Heat-bath dynamics of an Ising chain with second-neighbour coupling

Each site of an infinite chain has a spin + or −. A configuration's weight has a factor 3/2 for each pair of equal neighbours, 2 for each equal pair at distance 2 and 2 for each + spin. At rate 1 each site is redrawn given all the others. Bound the generator's gap Δ in equilibrium.

All bounds are rounded outwards (lower ones down, upper ones up), and net rates are rounded down. The percentage width comes from the printed bounds, as does the percentage after “at least”, which is rounded down.

Minus the generator is H = Σhᵢ, with projectors hᵢ = 1 − (conditional average over site i). In each context, with a dot for that site, the odds of +:− are
18:1 in ++·++
9:2 in ++·+− −+·++
8:1 in ++·−+ +−·++
2:1 in ++·−− +−·+− −+·−+ −−·++
32:9 in +−·−+
8:9 in +−·−− −−·−+
9:8 in −+·+−
1:2 in −+·−− −−·+−
2:9 in −−·−−

Path coupling gives Δ ≥ κ if a one-site difference between two copies always heals faster, by κ, than it spreads. It spreads to a neighbour at the difference of that neighbour's two flip rates. The worst contexts, one for each net rate:
context | healing rate | spreading rates at offsets −2,−1,1,2 | net
+−+−·++−− | 1 | 216/697, 5/33, 10/51, 1/3 | 0.00917
+−+−·−+−+ | 1 | 216/697, 10/51, 10/51, 216/697 | −25/2091
−++−·−−+− | 1 | 1/3, 5/33, 10/51, 1/3 | −8/561
+−+−·−−+− | 1 | 216/697, 10/51, 10/51, 1/3 | −74/2091
−+−−·−−+− | 1 | 1/3, 10/51, 10/51, 1/3 | −1/17
So it fails.

H² is H plus anticommutators, and only nearby ones can be negative. They obey {hᵢ,hⱼ} ≥ −c(hᵢ + hⱼ), with c the largest canonical correlation below 1 between the two sites, given the rest. The leading cases at each distance, one for each nonzero value:
context | joint weights | c²
++··++ | [[144,8], [8,1]] | 80²/(152·9·152·9) = 100/29241
++··+− | [[36,8], [2,1]] | 20²/(44·3·38·9) = 50/5643
++··−+ | [[144,18], [32,9]] | 720²/(162·41·176·27) = 200/12177
++··−− | [[36,18], [8,9]] | 180²/(54·17·44·27) = 50/1683
+−··+− | [[72,64], [9,18]] | 720²/(136·27·81·82) = 400/18819
+−··−+ | [[16,8], [8,9]] | 80²/(24·17·24·17) = 100/2601
−+··+− | [[9,2], [2,1]] | 5²/(11·3·11·3) = 25/1089
++·−·+− | [[8,4], [1,2]] | 12²/(12·3·9·6) = 2/27
+−·−·+− | [[32,16], [9,18]] | 432²/(48·27·41·34) = 72/697
+−·−·−+ | [[256,72], [72,81]] | 15552²/(328·153·328·153) = 0.0960
+−·−·−− | [[64,72], [18,81]] | 3888²/(136·99·82·153) = 0.0895
−+·+·+− | [[81,18], [18,16]] | 972²/(99·34·99·34) = 0.0834
−+·+·−− | [[18,9], [4,8]] | 108²/(27·12·22·17) = 18/187
−+·−·+− | [[2,1], [1,2]] | 3²/(3·3·3·3) = 1/9
So c ≤ 10/51 and 1/3 at distances 1 and 2: H² ≥ (1 − 2Σc)H has coefficient −1/17 and fails.

The transfer matrix on ++, +−, −+, −− is [[12,2,0,0], [0,0,8,3], [6,4,0,0], [0,0,4,6]]/2. From x⁴ − 9x³ + 10x² + 54x − 81 = 0 its top eigenvalue is 6.457, with left vector (1, 0.2021, 0.1523, 0.08767) and right (1, 0.4570, 0.6062, 0.3507). Unrounded, these give P(+++) = 0.765, P(++−) = 0.0582, P(+−+) = 0.0624, P(+−−) = 0.0135, P(−++) = 0.0582, P(−+−) = 0.0177, P(−−+) = 0.0135, P(−−−) = 0.0118, which add up to 1 before rounding.

Upper bounds. A test function Σₓe^(ikx)uₓ gives Δ ≤ f/S, its Dirichlet form over its variance, per site. Below, [w] is 1 where the string w occurs and 0 elsewhere. For u = spin at k = 0, f sums probability × rate × |change|² over one direction of each move that contributes: ++(−→+)++ 0.0367 × 18/19 × 4; ++(−→+)+− 0.0112 × 9/11 × 4; ++(−→+)−+ 0.00556 × 8/9 × 4; ++(−→+)−− 0.00482 × 2/3 × 4; −+(−→+)++ 0.0112 × 9/11 × 4; −+(−→+)+− 0.00340 × 9/17 × 4; −+(−→+)−+ 0.00169 × 2/3 × 4; −+(−→+)−− 0.00147 × 1/3 × 4; +−(−→+)++ 0.00556 × 8/9 × 4; +−(−→+)+− 0.00169 × 2/3 × 4; +−(−→+)−+ 0.00337 × 32/41 × 4; +−(−→+)−− 0.00292 × 8/17 × 4; −−(−→+)++ 0.00482 × 2/3 × 4; −−(−→+)+− 0.00147 × 1/3 × 4; −−(−→+)−+ 0.00292 × 8/17 × 4; −−(−→+)−− 0.00254 × 2/11 × 4. S is the Fourier sum of the covariances at all distances, and both come from unrounded values. The best few distinct bounds from each length of string, with k the best multiple of π/2 or π/3 for each u:
u | mean | covariance at distance 0, 1, … | k | S | f | Δ ≤
spin | 0.797 | 0.364, 0.0602, 0.0770 | 0 | 0.751 | 0.321 | 0.428
[++] | 0.823 | 0.146, 0.0876, 0.0335 | 0 | 0.466 | 0.239 | 0.513
[−−] | 0.0253 | 0.0247, 0.0111, 0.00482 | 0 | 0.0664 | 0.0429 | 0.647
[+++] | 0.765 | 0.180, 0.126, 0.0756 | 0 | 0.708 | 0.404 | 0.571
[−−−] | 0.0118 | 0.0116, 0.00532, 0.00240 | 0 | 0.0313 | 0.0252 | 0.806
[++++] | 0.710 | 0.206, 0.155, 0.109, 0.0653 | 0 | 0.9726 | 0.6062 | 0.624
Optimizing u on 3, 4, 5, 7, 9 sites (4, 8, 16, 64, 256 parameters, 0.7 s) gives Δ ≤ 0.414, 0.407, 0.404, 0.402, 0.402 at k = 0.

Lower bounds. Let εₘ be the least nonzero level of m consecutive terms with the worst fixed boundary. Terms more than 2 apart commute, so their products are ≥ 0, and ‖h‖ ≤ 1. Squaring the block and adding its translates, as Knabe did, then gives Δ ≥ (mεₘ − 2²)/(m − 2), which no length below makes positive. A semidefinite program also finds a γ for which H² − γH splits into positive m-term pieces and positive distant products, so Δ ≥ γ.
m | largest matrix | εₘ ≥ | that boundary | unknowns in the program | γ | seconds
3 | 8 | 0.5529 | −+…−− | 96 | 0.183 | 0.09
4 | 16 | 0.4277 | −−…−− | 448 | 0.250 | 0.2
5 | 32 | 0.3572 | −−…−− | 1920 | 0.309 | 3
6 | 64 | 0.3247 | −−…−− | 7936 | 0.353 | 100
7 | 128 | 0.3127 | −−…−− | – | not run | 0.1
8 | 256 | 0.3109 | −−…−− | – | not run | 0.6

So 0.353 ≤ Δ ≤ 0.402, a width of 12% of the upper bound. The level ε₈ ≤ 0.3110, with 5, 10, 16, 19, 19, 16, 10, 5% of its energy on successive terms, lies at least 11% below Δ: the ends put it inside the bulk gap.